Twelve strictly correlated electrons in a power-law cloud with a dome-shaped core

In continuous three-dimensional space, twelve electrons have a density ρ that is the sum of a part ∝ (1 − r²/4) for r < 2, holding 8, and a part ∝ (1 + r²/100)⁻⁴, holding 4. Pairs at distance d repel with w = 1/√(d² + 1). V is the least mean repulsion of any plan, a joint distribution of the 12 positions with density ρ.

Bounds on V are rounded outwards (lower ones down, upper ones up), and percentages come from the printed numbers unless stated otherwise.

A first bound uses only ∫r²ρ = 8·(12/7) + 4·100 = 2896/7. As Σ_{i<j} d² = 12Σ|r_i|² − |Σr_i|², the mean d² of the 66 pairs is at most (2/11)·(2896/7) ≈ 75.2, and since w is falling and convex in d², V is at least 66 times w at that d²: V ≥ 7.5.

Upper bounds. The mean number N(r) within r is 1, 2, … at r = 0.758, 0.975, 1.14, 1.28, 1.42, 1.55, 1.70, 1.92, 4.99, 7.38, 10.6. Cut ρ into 2400 thin shells of equal weight, deal them into 200 equally likely configurations, optimize each one's angles and rotate it at random. Placing electrons at N(r) = t, 1 + t, 2 + t, … for 0 < t < 1 gives V ≤ 18.940, the zigzag t, 2 − t, 2 + t, 4 − t, 4 + t, … gives 18.910, and annealing the deal gives 18.902 (11 s).

Lower bounds. Suppose w ≥ g = u(r) + u(r′) + Σ_{l≤L} K_l(r, r′) P_l(cos θ) at all radii and mutual angles θ, where each kernel K_l is positive semidefinite. Summed over all pairs and self-pairs, its term is a sum of squared multipole moments, which average at least those of ρ (zero for l > 0). So V ≥ 11∫ρu + ½∬ρρK₀ − ½Σ∫ρK_l(r, r). A semidefinite program finds g in 20 radial splines, and interval arithmetic checks it everywhere, lowering it slightly where needed. Gaps to the best plan are relative to its repulsion:
L | unknowns | V ≥ | gap | time | g at r = r′ = 1.5
0 | 210 | 15.212 | 20% | 5 s | 0.316
1 | 420 | 18.421 | 2.5% | 10 s | 0.424 + 0.146 cos θ
2 | 630 | 18.793 | 0.58% | 14 s | 0.450 + 0.183 cos θ + 0.049 P₂
3 | 840 | 18.851 | 0.27% | 16 s | 0.461 + 0.201 cos θ + 0.070 P₂ + 0.015 P₃
4 | 1050 | no gain | 0.27% | 24 s | 0.461 + 0.201 cos θ + 0.070 P₂ + 0.015 P₃
Terms of g under 0.0005 in size are left out.

So 18.851 ≤ V ≤ 18.902. What follows is uncertified. In the best plan, multipole fluctuations account for 5% of the unrounded gap (l = 2) and 3% (l = 3). The rest is any other l, w − g on the plan's pairs, and discretization.

The bound's derivative approximates the Kantorovich potential v = δV/δρ; a trap −v would balance the repulsion. The last three columns are averages over the best plan, for an electron at r and for the count within r:
r | N(r) | ρ | v − v(18) | outward force | distance to nearest neighbour | count's variance
0.43 | 0.19 | 0.57 | 4.50 | 0.53 | 1.3 | 0.16
0.63 | 0.59 | 0.54 | 4.38 | 0.75 | 1.2 | 0.25
0.94 | 1.81 | 0.47 | 4.11 | 0.98 | 1.3 | 0.34
1.1 | 2.74 | 0.42 | 3.95 | 1.1 | 1.3 | 0.81
1.3 | 4.13 | 0.35 | 3.73 | 1.1 | 1.4 | 0.42
1.5 | 5.63 | 0.26 | 3.51 | 1.1 | 1.4 | 0.96
1.6 | 6.36 | 0.22 | 3.41 | 1.1 | 1.5 | 0.91
1.9 | 7.95 | 0.061 | 3.07 | 1.0 | 1.5 | 0.18
5 | 9.00 | 0.0013 | 1.29 | 0.31 | 4.2 | 0.09
7.9 | 10.20 | 0.00047 | 0.683 | 0.14 | 6.8 | 0.80
13 | 11.41 | 6.2×10⁻⁵ | 0.216 | 0.059 | 12 | 0.24
18 | 11.80 | 1.0×10⁻⁵ | 0 | 0.032 | 17 | 0.16

How closely the rounded series for g follow w at r = r′ = 1.5:
θ | w | L = 1 | L = 2 | L = 4
15° | 0.931 | 0.565 | 0.671 | 0.730
30° | 0.790 | 0.550 | 0.639 | 0.684
45° | 0.657 | 0.527 | 0.592 | 0.618
60° | 0.555 | 0.497 | 0.535 | 0.546
75° | 0.480 | 0.462 | 0.478 | 0.480
90° | 0.426 | 0.424 | 0.426 | 0.426
105° | 0.387 | 0.386 | 0.383 | 0.386
120° | 0.359 | 0.351 | 0.352 | 0.358
150° | 0.326 | 0.298 | 0.322 | 0.326
180° | 0.316 | 0.278 | 0.316 | 0.315

Each program's dual is a relaxed pair distribution. In any plan 12 + 2⟨Σ_{i<j} P_l(cos θ)⟩ is a mean square, but these distributions need to keep it nonnegative only for l ≤ L:
l | L = 1 | L = 2 | L = 4 | plan
1 | 0.1 | 0.3 | 0.4 | 0.3
2 | −46 | 1.6 | 1.2 | 0.6
3 | 26 | −30 | 8 | 6
4 | 48 | 53 | 17 | 19
5 | −1.7 | −2.4 | 25 | 21
6 | −10 | 33 | 11 | 11

Some of the plan's configurations, as radii and angles from the outermost, with their repulsion before rounding:
15 at 0°, 7.1 at 113°, 7.0 at 112°, 3.8 at 90°, 1.6 at 107°, 1.6 at 39°, 1.6 at 39°, 1.3 at 168°, 1.2 at 108°, 1.2 at 107°, 0.98 at 71°, 0.35 at 76°: repulsion 18.9
12 at 0°, 8.3 at 117°, 8.0 at 117°, 3.0 at 93°, 1.8 at 111°, 1.6 at 37°, 1.6 at 42°, 1.3 at 106°, 1.2 at 167°, 1.2 at 109°, 0.84 at 67°, 0.50 at 75°: repulsion 18.9
12 at 0°, 9.3 at 121°, 8.7 at 120°, 2.2 at 95°, 1.9 at 110°, 1.8 at 40°, 1.7 at 38°, 1.3 at 110°, 1.2 at 107°, 1.1 at 171°, 0.67 at 61°, 0.60 at 73°: repulsion 19.0
10 at 0°, 10 at 122°, 9.1 at 119°, 1.9 at 129°, 1.9 at 71°, 1.7 at 56°, 1.7 at 79°, 1.5 at 145°, 1.5 at 59°, 0.90 at 119°, 0.67 at 119°, 0.66 at 21°: repulsion 19.1
14 at 0°, 10 at 129°, 5.1 at 100°, 3.9 at 85°, 1.7 at 48°, 1.6 at 158°, 1.5 at 97°, 1.5 at 67°, 1.1 at 124°, 1.0 at 27°, 0.84 at 90°, 0.73 at 110°: repulsion 18.9